Rotating before bounding: a multi-spin Ising model in a transverse field on a strip of three triangles

Each site has a spin ½ with Pauli matrices X, Y, Z, and a string is a product of these. Enclose the lowest eigenvalue E₀ of
  (a) H = 3Z₁Z₂Z₃ + 2Z₂Z₃Z₄ + 2Z₃Z₄Z₅ − 5X₁ − 2X₂ − 2X₃ − 5X₄ − 2X₅
  (b) H = Z₁Z₂Z₃ − 3Z₂Z₃Z₄ + Z₃Z₄Z₅ − X₁ − 2X₂ − 2X₃ − 2X₄ − X₅
  (c) H = 3Z₁Z₂Z₃ + 2Z₂Z₃Z₄ + 3Z₃Z₄Z₅ − 2X₁ − 2X₂ − 2X₃ − 2X₄ − 2X₅

Bounds, including intermediate ones, are rounded outwards (lower ones down, upper ones up). Percentages come from the rounded numbers as printed.

(a) A sum Σ aP of mutually anticommuting strings squares to Σ a², so it is at least −√(Σ a²). Splitting the terms into such groups,
  −5X₁ + 3Z₁Z₂Z₃ ≥ −√(25 + 9) = −√34
  −5X₄ + 2Z₂Z₃Z₄ ≥ −√(25 + 4) = −√29
  −2X₅ + 2Z₃Z₄Z₅ ≥ −√(4 + 4) = −2√2
  −2X₂ − 2X₃ ≥ −4 (term by term)
and E₀ ≥ −4 − 2√2 − √29 − √34 ≥ −18.0446.

A unitary U = exp(iθG/2) keeps the spectrum but changes this bound, so G and θ can be chosen to improve it. A string P that anticommutes with G becomes U†PU = cP + i·sPG, where c = cos θ and s = sin θ. G = Z₁Y₂Z₃ with c = 0.96, s = 0.28 sends
  3Z₁Z₂Z₃ → 2.88Z₁Z₂Z₃ + 0.84X₂, 2Z₂Z₃Z₄ → 1.92Z₂Z₃Z₄ + 0.56Z₁X₂Z₄, −5X₁ → −4.8X₁ − 1.4Y₁Y₂Z₃, −2X₂ → −1.92X₂ + 0.56Z₁Z₂Z₃, −2X₃ → −1.92X₃ − 0.56Z₁Y₂Y₃
and gives H′ = 3.44Z₁Z₂Z₃ − 1.08X₂ + 1.92Z₂Z₃Z₄ + 0.56Z₁X₂Z₄ + 2Z₃Z₄Z₅ − 4.8X₁ − 1.4Y₁Y₂Z₃ − 1.92X₃ − 0.56Z₁Y₂Y₃ − 5X₄ − 2X₅.

Grouping again,
  −4.8X₁ + 3.44Z₁Z₂Z₃ + 0.56Z₁X₂Z₄ ≥ −5.932
  −1.08X₂ − 0.56Z₁Y₂Y₃ ≥ −1.217
  −1.92X₃ − 1.4Y₁Y₂Z₃ + 1.92Z₂Z₃Z₄ ≥ −3.055
  −5X₄ + 2Z₃Z₄Z₅ ≥ −5.386
  −2X₅ ≥ −2
so E₀ ≥ −17.59.

For an upper bound, use the original H and start from the state with X₁ = X₂ = X₃ = X₄ = X₅ = 1. Apply U in turn for
  G = Y₁Z₂Z₃, c₁ = 24/25, s₁ = −7/25
  G = Z₂Z₃Y₄, c₂ = 40/41, s₂ = −9/41
  G = Z₃Z₄Y₅, c₃ = 40/41, s₃ = −9/41
Only products of the fixed strings have nonzero means in the starting state, so ⟨Z₁Z₂Z₃⟩ = s₁ = −7/25, ⟨Z₂Z₃Z₄⟩ = s₂ = −9/41, ⟨Z₃Z₄Z₅⟩ = s₃ = −9/41, ⟨X₁⟩ = c₁ = 24/25, ⟨X₂⟩ = c₁c₂ = 192/205, ⟨X₃⟩ = c₁c₂c₃ = 1536/1681, ⟨X₄⟩ = c₂c₃ = 1600/1681, ⟨X₅⟩ = c₃ = 40/41. This gives ⟨H⟩ = 3·(−7/25) + 2·(−9/41) + 2·(−9/41) − 5·(24/25) − 2·(192/205) − 2·(1536/1681) − 5·(1600/1681) − 2·(40/41) ≤ −16.9289.

Hence −17.59 ≤ E₀ ≤ −16.9289, a gap of 3.9% of the trial energy's depth below the spectrum's mean (at 0). Numerically (uncertified) E₀ ≈ −16.9576, so the lower bound has 96% of the slack.

(b) Grouping the terms,
  −2X₂ + Z₁Z₂Z₃ ≥ −√(4 + 1) = −√5
  −2X₃ − 3Z₂Z₃Z₄ ≥ −√(4 + 9) = −√13
  −2X₄ + Z₃Z₄Z₅ ≥ −√(4 + 1) = −√5
  −X₁ − X₅ ≥ −2 (term by term)
and E₀ ≥ −2 − 2√5 − √13 ≥ −10.0777.

G = Z₂Y₃Z₄ with c = 0.6, s = 0.8 sends
  Z₁Z₂Z₃ → 0.6Z₁Z₂Z₃ + 0.8Z₁X₃Z₄, −3Z₂Z₃Z₄ → −1.8Z₂Z₃Z₄ − 2.4X₃, Z₃Z₄Z₅ → 0.6Z₃Z₄Z₅ + 0.8Z₂X₃Z₅, −2X₂ → −1.2X₂ − 1.6Y₂Y₃Z₄, −2X₃ → −1.2X₃ + 1.6Z₂Z₃Z₄, −2X₄ → −1.2X₄ − 1.6Z₂Y₃Y₄
and gives H′ = 0.6Z₁Z₂Z₃ + 0.8Z₁X₃Z₄ − 0.2Z₂Z₃Z₄ − 3.6X₃ + 0.6Z₃Z₄Z₅ + 0.8Z₂X₃Z₅ − X₁ − 1.2X₂ − 1.6Y₂Y₃Z₄ − 1.2X₄ − 1.6Z₂Y₃Y₄ − X₅.

Grouping again,
  −X₁ ≥ −1
  −1.2X₂ + 0.6Z₁Z₂Z₃ − 1.6Z₂Y₃Y₄ + 0.8Z₂X₃Z₅ ≥ −2.237
  −3.6X₃ − 1.6Y₂Y₃Z₄ + 0.6Z₃Z₄Z₅ ≥ −3.985
  −1.2X₄ + 0.8Z₁X₃Z₄ − 0.2Z₂Z₃Z₄ ≥ −1.457
  −X₅ ≥ −1
so E₀ ≥ −9.679.

For an upper bound, use the original H and start from the state with X₁ = X₂ = X₃ = X₄ = X₅ = 1. Apply U in turn for
  G = Z₂Z₃Y₄, c₁ = 15/17, s₁ = 8/17
  G = Z₃Z₄Y₅, c₂ = 40/41, s₂ = −9/41
  G = Y₁Z₂Z₃, c₃ = 40/41, s₃ = −9/41
Then ⟨Z₁Z₂Z₃⟩ = s₃ = −9/41, ⟨Z₂Z₃Z₄⟩ = s₁ = 8/17, ⟨Z₃Z₄Z₅⟩ = s₂ = −9/41, ⟨X₁⟩ = c₃ = 40/41, ⟨X₂⟩ = c₁c₃ = 600/697, ⟨X₃⟩ = c₁c₂c₃ = 24000/28577, ⟨X₄⟩ = c₁c₂ = 600/697, ⟨X₅⟩ = c₂ = 40/41. This gives ⟨H⟩ = −9/41 − 3·(8/17) − 9/41 − 40/41 − 2·(600/697) − 2·(24000/28577) − 2·(600/697) − 40/41 ≤ −8.9250.

Hence −9.679 ≤ E₀ ≤ −8.9250, a gap of 8.4% of the trial energy's depth below the spectrum's mean (at 0). Numerically E₀ ≈ −8.9715, so the lower bound has 94% of the slack.

(c) Grouping the terms,
  −2X₃ + 3Z₁Z₂Z₃ ≥ −√(4 + 9) = −√13
  −2X₄ + 2Z₂Z₃Z₄ ≥ −√(4 + 4) = −2√2
  −2X₅ + 3Z₃Z₄Z₅ ≥ −√(4 + 9) = −√13
  −2X₁ − 2X₂ ≥ −4 (term by term)
and E₀ ≥ −4 − 2√2 − 2√13 ≥ −14.0396.

G = Z₁Z₂Y₃ with c = 0.6, s = −0.8 sends
  3Z₁Z₂Z₃ → 1.8Z₁Z₂Z₃ − 2.4X₃, 2Z₂Z₃Z₄ → 1.2Z₂Z₃Z₄ − 1.6Z₁X₃Z₄, 3Z₃Z₄Z₅ → 1.8Z₃Z₄Z₅ − 2.4Z₁Z₂X₃Z₄Z₅, −2X₁ → −1.2X₁ + 1.6Y₁Z₂Y₃, −2X₂ → −1.2X₂ + 1.6Z₁Y₂Y₃, −2X₃ → −1.2X₃ − 1.6Z₁Z₂Z₃
and gives H′ = 0.2Z₁Z₂Z₃ − 3.6X₃ + 1.2Z₂Z₃Z₄ − 1.6Z₁X₃Z₄ + 1.8Z₃Z₄Z₅ − 2.4Z₁Z₂X₃Z₄Z₅ − 1.2X₁ + 1.6Y₁Z₂Y₃ − 1.2X₂ + 1.6Z₁Y₂Y₃ − 2X₄ − 2X₅.
G = Y₂Z₃Z₄ with c = 0.6, s = −0.8 sends
  0.2Z₁Z₂Z₃ → 0.12Z₁Z₂Z₃ − 0.16Z₁X₂Z₄, −3.6X₃ → −2.16X₃ + 2.88Y₂Y₃Z₄, 1.2Z₂Z₃Z₄ → 0.72Z₂Z₃Z₄ − 0.96X₂, −1.6Z₁X₃Z₄ → −0.96Z₁X₃Z₄ + 1.28Z₁Y₂Y₃, −1.2X₂ → −0.72X₂ − 0.96Z₂Z₃Z₄, 1.6Z₁Y₂Y₃ → 0.96Z₁Y₂Y₃ + 1.28Z₁X₃Z₄, −2X₄ → −1.2X₄ + 1.6Y₂Z₃Y₄
and gives H″ = 0.12Z₁Z₂Z₃ − 0.16Z₁X₂Z₄ − 2.16X₃ + 2.88Y₂Y₃Z₄ − 0.24Z₂Z₃Z₄ − 1.68X₂ + 0.32Z₁X₃Z₄ + 2.24Z₁Y₂Y₃ + 1.8Z₃Z₄Z₅ − 2.4Z₁Z₂X₃Z₄Z₅ − 1.2X₁ + 1.6Y₁Z₂Y₃ − 1.2X₄ + 1.6Y₂Z₃Y₄ − 2X₅.

Grouping again,
  −1.2X₁ + 0.12Z₁Z₂Z₃ − 0.16Z₁X₂Z₄ ≥ −1.217
  −1.68X₂ + 2.24Z₁Y₂Y₃ + 1.6Y₂Z₃Y₄ ≥ −3.225
  −2.16X₃ + 1.6Y₁Z₂Y₃ + 2.88Y₂Y₃Z₄ + 1.8Z₃Z₄Z₅ ≥ −4.332
  −1.2X₄ + 0.32Z₁X₃Z₄ − 0.24Z₂Z₃Z₄ ≥ −1.265
  −2X₅ − 2.4Z₁Z₂X₃Z₄Z₅ ≥ −3.125
so E₀ ≥ −13.164.

For an upper bound, use the original H and start from the state with X₁ = X₂ = X₃ = X₄ = X₅ = 1. Apply U in turn for
  G = Z₁Z₂Y₃, c₁ = 15/17, s₁ = −8/17
  G = Z₃Z₄Y₅, c₂ = 15/17, s₂ = −8/17
  G = Y₂Z₃Z₄, c₃ = 24/25, s₃ = −7/25
Then ⟨Z₁Z₂Z₃⟩ = s₁c₃ = −192/425, ⟨Z₂Z₃Z₄⟩ = c₁s₃ = −21/85, ⟨Z₃Z₄Z₅⟩ = s₂ = −8/17, ⟨X₁⟩ = c₁ = 15/17, ⟨X₂⟩ = c₁c₃ = 72/85, ⟨X₃⟩ = c₁c₂c₃ = 216/289, ⟨X₄⟩ = c₂c₃ = 72/85, ⟨X₅⟩ = c₂ = 15/17. This gives ⟨H⟩ = 3·(−192/425) + 2·(−21/85) + 3·(−8/17) − 2·(15/17) − 2·(72/85) − 2·(216/289) − 2·(72/85) − 2·(15/17) ≤ −11.6736.

Hence −13.164 ≤ E₀ ≤ −11.6736, a gap of 13% of the trial energy's depth below the spectrum's mean (at 0). Numerically E₀ ≈ −11.9296, so the lower bound has 83% of the slack.